Weighted clusters for the spin-1/2 XXZ model on a modulated checkerboard lattice, J = (−0.5, 1, 0.2, 0.8), Δ = 3

Spins 1/2 sit on an infinite checkerboard lattice with a periodic pattern of couplings. Its 2D cell has eight sites (A1 to A8), and A4(0,1) is A4 shifted by (0,1) cells. Each cell's 24 bonds form four symmetry classes:
class 1, J₁ = −0.5: A1–A4(0,1), A2–A5, A3–A6(0,1), A7–A8 (making dimers)
class 2, J₂ = 1: A1–A5, A1–A7(−1,1), A2–A3, A2–A4, A3–A8, A4–A8, A5–A6(−1,1), A6–A7 (making squares)
class 3, J₃ = 0.2: A1–A3, A2–A7(−1,0), A4–A6, A5–A8(−1,0) (making dimers)
class 4, J₄ = 0.8: A1–A2, A1–A2(0,1), A3–A5, A3–A5(1,0), A4–A7, A4–A7(−1,0), A6–A8, A6–A8(0,−1) (making chains)
H = Σ J (SˣᵢSˣⱼ + SʸᵢSʸⱼ + Δ SᶻᵢSᶻⱼ) counts each bond once, with Δ = 3 and ħ = 1. Bound the ground-state energy per site, e.

Bounds are rounded outwards (lower ones down, upper ones up). Gaps and percentages come from the printed numbers.

Let t₁, t₂, t₃, t₄ be the means of ⟨SˣSˣ + SʸSʸ⟩ over each class and z₁, z₂, z₃, z₄ those of ⟨SᶻSᶻ⟩ over each class. Then e = −0.25 t₁ + t₂ + 0.1 t₃ + 0.8 t₄ − 0.75 z₁ + 3z₂ + 0.3 z₃ + 2.4 z₄. One bond splits by its total Sᶻ, with levels 0.125, 0.625, −0.375 in class 1; −1.25, −0.25, 0.75 in class 2; −0.25, −0.05, 0.15 in class 3; −1, −0.2, 0.6 in class 4. Term by term, e ≥ −(1/2) × 0.375 − 1.25 − (1/2) × 0.25 − 1 = −2.5625.

Any state bounds e from above. These repeat a unit along the given cell vectors, perhaps with commuting or disjoint gates on top, so that interval arithmetic can evaluate them on the infinite lattice.
optimized unit | repeated by | e ≤
eight unentangled spins | (1,0) (0,1) | −1.4625 + 10⁻⁶
eight spins with 24 commuting gates exp(−iθSᶻSᶻ), one a bond, in local axes | (1,0) (0,1) | −1.5082
one 16-site cluster | (1,1) (1,−1) | −1.5002
one 16-site cluster joined by four 4-site gates | (1,1) (1,−1) | −1.5091

For Anderson's cluster bound, spread one cell's total couplings, −2 for t₁, 8 for t₂, 0.8 for t₃, 6.4 for t₄, −6 for z₁, 24 for z₂, 2.4 for z₃ and 19.2 for z₄, over the matching terms in a cluster, to make an operator W. Averaged over its symmetry copies, ⟨W⟩ = 8e in the ground state, so e ≥ λ/8 for its lowest eigenvalue λ. The weights can be tuned, and other terms added with weights that cancel over equivalent places, since neither changes that average. These are six of 50 clusters tried with tuned weights, each the best trade-off of bound and simplicity in its size range, except III, picked as a weaker contrast:
I, a class-2 bond with four of its eight neighbours: A1, A5, A2, A3, A6(−1,1), A4(0,1)
II, A1 with its six neighbours and one further site: A1, A3, A5, A2, A4(0,1), A7(−1,1), A2(0,1), A8(−1,0)
III, a square with four of its eight neighbours: A1, A3, A6(0,1), A4(0,1), A2, A5, A7(0,1), A8(0,1)
IV, a tetrahedron with six of its twelve neighbours: A1, A2, A3, A5, A4(0,1), A6(0,1), A8, A7(−1,1), A2(0,1), A5(1,0)
V, a class-2 square with its eight neighbours: A1, A5, A6(−1,1), A7(−1,1), A2, A3(−1,0), A4(0,1), A8(−1,1), A3, A2(0,1), A8(−1,0), A4(−1,1)
VI, a class-1 bond with its eight neighbours and four further sites: A1, A4(0,1), A3, A6(0,1), A5, A8(0,1), A2, A7(0,1), A2(0,1), A7(−1,1), A8, A5(1,0), A5(0,1), A8(−1,1)

The table has certified lower bounds on e, with the number of free weights in brackets. The gap is from a row's best bound to the best trial state's energy, relative to that energy's magnitude, 1.5091.
cluster | sites | bonds by class | equal weights | tuned weights | added pair terms | added four-site terms | gap | seconds
I | 6 | 2+3+1+2 | −1.5856 | −1.5626 (8) | −1.5605 (10) | −1.5604 (12) | 3.4% | 0.2
II | 8 | 2+4+3+4 | −1.6181 | −1.5151 (18) | −1.5139 (26) | not run | 0.32% | 0.8
III | 8 | 4+4+2+4 | −1.6507 | −1.5885 (2) | none free | none free | 5.3% | 0.5
IV | 10 | 3+6+4+6 | −1.5599 | −1.5123 (14) | −1.5122 (20) | not run | 0.21% | 1
V | 12 | 4+8+4+8 | −1.5494 | −1.5107 (4) | none free | not run | 0.11% | 1
VI | 14 | 6+8+5+8 | −1.5337 | −1.5100 (24) | −1.5098 (50) | not run | 0.046% | 26
On VI, tuned weights close 96% of the gap from −1.5337 and added pair terms 0.81%. The 6 sites of I beat the 8 of III by 0.0281.

Number the sites of V from 1 to 12. Each row's terms share its weight evenly.
for | terms | equal weight | mean in a ground state of that W | tuned weight
t₁ | 1–7, 2–5, 3–6, 4–8 | −2 | 0.018 | −2
t₂ | 1–2, 1–4, 2–3, 3–4 | 4 | −0.066 | 6.7
t₂ | 5–9, 6–11, 7–10, 8–12 | 4 | −0.179 | 1.3
t₃ | 1–9, 2–11, 3–12, 4–10 | 0.8 | 0.015 | 0.8
t₄ | 1–5, 2–6, 3–8, 4–7 | 3.2 | −0.061 | 3.5
t₄ | 1–10, 2–9, 3–11, 4–12 | 3.2 | −0.076 | 2.9
z₁ | 1–7, 2–5, 3–6, 4–8 | −6 | 0.224 | −6
z₂ | 1–2, 1–4, 2–3, 3–4 | 12 | −0.236 | 34.3
z₂ | 5–9, 6–11, 7–10, 8–12 | 12 | −0.245 | −10.3
z₃ | 1–9, 2–11, 3–12, 4–10 | 2.4 | 0.223 | 2.4
z₄ | 1–5, 2–6, 3–8, 4–7 | 9.6 | −0.227 | 6.1
z₄ | 1–10, 2–9, 3–11, 4–12 | 9.6 | −0.228 | 13.1
Equal weights let t₂ be −0.179 on 5–9 but −0.066 on the equivalent 1–2. Tuning gives these two terms the weights 0.33 and 1.7, and both means become −0.061 in a mixture of the tuned W's lowest states. For total Sᶻ = 0, 1, 2, 3, 4, W's lowest levels are −12.0854, −12.0458, −12.0076, −11.8587, −11.8422, and no other sector goes below the least of them. With these rounded weights, interval Cholesky factorization proves W ≥ −12.0854, so e ≥ −1.5107.

The best lower bound is the table's entry for VI with added pair terms, whose certificate isn't printed. So −1.5098 ≤ e ≤ −1.5091. Diagonalizing 16 sites with periods (1,1) (1,−1) gives an uncertified −1.5094.

Retuning cluster V, without added terms, at other values of Δ gives these bounds, beside some of its uncertified means:
Δ | e ≥ | z₁ | z₂ | z₃ | z₄
0 | −0.5548 | −0.02 | −0.05 | −0.001 | −0.04
1 | −0.6873 | 0.08 | −0.13 | 0.08 | −0.11
2 | −1.0514 | 0.22 | −0.23 | 0.22 | −0.22
4 | −1.9856 | 0.24 | −0.25 | 0.24 | −0.24
5 | −2.4657 | 0.25 | −0.25 | 0.25 | −0.25
7 | −3.4325 | 0.25 | −0.25 | 0.25 | −0.25
Used as a trial state at another Δ, the original ground state has energy e + (−0.25 z₁ + z₂ + 0.1 z₃ + 0.8 z₄)(Δ − 3), which can't be below that row's bound. Since e ≤ −1.5091, Δ = 4 gives −0.25 z₁ + z₂ + 0.1 z₃ + 0.8 z₄ ≥ (−1.9856 + 1.5091)/1 ≥ −0.477 and Δ = 2 gives −0.25 z₁ + z₂ + 0.1 z₃ + 0.8 z₄ ≤ (−1.0514 + 1.5091)/(−1) ≤ −0.457.